The 4fφ level of SiF²²⁺ at R = 2.5 bohr

An electron in ℝ³ has H = −½Δ − 14/r_A − 9/r_B in atomic units, with A and B fixed 2.5 apart. In ξ = (r_A+r_B)/2.5 and η = (r_B−r_A)/2.5, 4fφ has axial angular momentum m = 3, no node in ξ and no node in η. We enclose the 4fφ eigenvalue E.

Bounds are rounded outwards (lower ones down, upper ones up). Gaps and percentages come from the printed numbers, unless stated otherwise.

At R = 0 the level is the 4f state of charge 23, at −529/32. At large R, 4fφ becomes A's n = 4 parabolic state with n₁ = 0, n₂ = 0, at −49/8.

With E = −(8/25)p², 2r_Ar_B(H−E) splits into
X = −∂(ξ²−1)∂ + 9/(ξ²−1) + p²(ξ²−1) − 57.5ξ on ξ > 1 and Y = −∂(1−η²)∂ + 9/(1−η²) + p²(1−η²) − 12.5η on |η| < 1.
Let α be X's lowest eigenvalue, and β Y's lowest. Both grow with p, and they cancel at the p of 4fφ. So any p and λ with α ≥ λ ≥ −β prove E ≥ −(8/25)p², and the reverse inequalities prove the reverse.

For a lower bound take p = 5.5 and λ = −31.7, and put ν = 57.5/2p = 115/22 and x = 11(ξ−1). Expand in Laguerre functions, f = x^(3/2) e^(−x/2) Σ cₖLₖ⁽³⁾(x), whose squared norms go as the binomials C(k+3,3). X is the diagonal 22(k+2) − ν(ν−1) − 57.5, plus D†D with D = x d/dx + x/2 − 93/22, minus 49.5/(x+22). D†D is a sum of squares that link neighbouring k. The last term is −9/4 plus more squares, since f²x/(x+22) is the minimum of (f−d)² + xd²/22 over a second series d with coefficients dₖ. Dropping the squares that reach k ≥ 2 can only lower X + 31.7. It leaves a diagonal tail ≥ 37.8 and this form, exact in the proof and rounded here:
−6.147c₀² + 63.41c₁² + (2.727c₀ + 4c₁)² + 2.25(c₀ − d₀)² + 9(c₁ − d₁)² + 0.4091(d₀ − d₁)².
Gaussian elimination, here and below on the exact form, gives the pivots 2.66 (d₀), 1.64 (c₀), 9.27 (d₁), 10.9 (c₁). Each negative one counts an eigenvalue under λ, and with no negative pivot, α ≥ −31.7.

On series Σ (2l+1)uₗPₗ⁽³⁾(η) of associated Legendre functions, Y − 31.7 has the form Σ C(l+3,6)[(2l+1)(l²+l−44.2)uₗ² + 12.5(l+4)(uₗ−uₗ₊₁)² + 30.25(l+4)(l+5)(uₗ−uₗ₊₂)²/(2l+3)]. Dropping the squares that reach l ≥ 9 leaves a tail ≥ 45.8 and this symmetric 6×6 band matrix:
l | diagonal | to l+1 | to l+2 | pivot
3 | 50.32 | −87.5 | −188.2 | 50.3
4 | 648.9 | −700 | −1386 | 497
5 | 5528 | −3150 | −5864 | 2700
6 | 31268 | −10500 | −18634 | 13995
7 | 82409 | −28875 | – | 29993
8 | 265850 | – | – | 120006
With no negative pivot, β ≥ 31.7 and E ≥ −(8/25)(5.5)² ≥ −9.68.

For an upper bound keep every square, but set the coefficients with k ≥ 2 or l ≥ 9 to zero, which can only raise α and β. At p = 5.45, λ = −31.9 and ν = 575/109, X + 31.9 gives
−6.803c₀² + 59.99c₁² + (2.775c₀ + 4c₁)² + 4(1.775c₁)² + 2.25(c₀ − d₀)² + 9(c₁ − d₁)² + 0.4128(d₀ − d₁)² + 2.064d₁²,
which is about −8.6 at (d₀, c₀, d₁, c₁) = (12, 15, −1, −2), so α < −31.9. Y − 31.9 gives Σ C(l+3,6)[(2l+1)(l²+l−44.4)uₗ² + 12.5(l+4)(uₗ−uₗ₊₁)² + 29.7025(l+4)(l+5)(uₗ−uₗ₊₂)²/(2l+3)], which is about −208542 at (u₃, u₄, u₅, u₆, u₇, u₈) = (500, 160, 50, 14, 4, 1). So β < 31.9 and E < −9.50.

Keeping N Laguerre and L Legendre terms, and tuning p, gives these bounds on E. The spreads are the distances between the two bounds on α, and on β, at the true p.
N | L | α spread | β spread | lower | upper | gap/(−E) | time
0 | 0 | – | – | −23.3 | none | – | 20 ms
2 | 2 | 0.2 | 30 | −19.4 | −8.9 | 110% | 10 ms
2 | 4 | 0.2 | 10 | −12.4 | −9.4 | 31% | 20 ms
2 | 6 | 0.2 | 0.3 | −9.613 | −9.524 | 0.93% | 10 ms
3 | 8 | 0.0005 | 0.003 | −9.53279 | −9.53225 | 0.0057% | 10 ms
4 | 10 | 7×10⁻⁸ | 1×10⁻⁵ | −9.5322903 | −9.5322882 | 2.2×10⁻⁵% | 10 ms
4 | 12 | 7×10⁻⁸ | 3×10⁻⁸ | −9.532288325 | −9.532288307 | 1.9×10⁻⁷% | 10 ms
The first row, with no squares, solves 8p + 28.75/p − 826.5625/p² = 60.25. With long cuts but one whole group of squares omitted, the bound is −17.5 without p²(1−η²) (84% too low), −10.8 without 12.5(1−η) (13% too low), −10.50 without D†D (10% too low) and −9.604 without the differences of the dₖ (0.75% too low).

Uncertified, the eigenfunctions of X and Y for 4fφ have ⟨ξ⟩ = 1.465, ⟨ξ²⟩ = 2.197, ⟨η⟩ = 0.560 and ⟨η²⟩ = 0.366. So ⟨1/r_A⟩ = (4/5)(1.465 + 0.560)/(2.197 − 0.366) = 0.885, ⟨1/r_B⟩ = (4/5)(1.465 − 0.560)/(2.197 − 0.366) = 0.395. Their unrounded values give ⟨−½Δ⟩ = 6.41 and, by the virial theorem, dE/dR = 1.2.

Going through the united atom's n = 4 shell, cuts that reach a gap of 0.01% before rounding give:
level | ξ, η nodes | p | N | L | E
4sσ | 3, 0 | 5.2 | 6 | 9 | [−8.5321, −8.5318]
4pσ | 2, 1 | 5.3 | 5 | 11 | [−9.1227, −9.1225]
4pπ | 2, 0 | 5.2 | 5 | 9 | [−8.7836, −8.7834]
4dσ | 1, 2 | 6.7 | 4 | 12 | [−14.431, −14.430]
4dπ | 1, 1 | 5.5 | 4 | 10 | [−9.6338, −9.6332]
4dδ | 1, 0 | 5.3 | 4 | 9 | [−9.1085, −9.1083]
4fσ | 0, 3 | 7.2 | 3 | 12 | [−16.793, −16.792]
4fπ | 0, 2 | 6.8 | 3 | 11 | [−14.968, −14.966]
4fδ | 0, 1 | 5.7 | 3 | 10 | [−10.456, −10.455]
4fφ | 0, 0 | 5.5 | 3 | 8 | [−9.5328, −9.5322]
This proves 4fσ < 4fπ < 4dσ < 4fδ < 4dπ < 4fφ < 4pσ < 4dδ < 4pπ < 4sσ.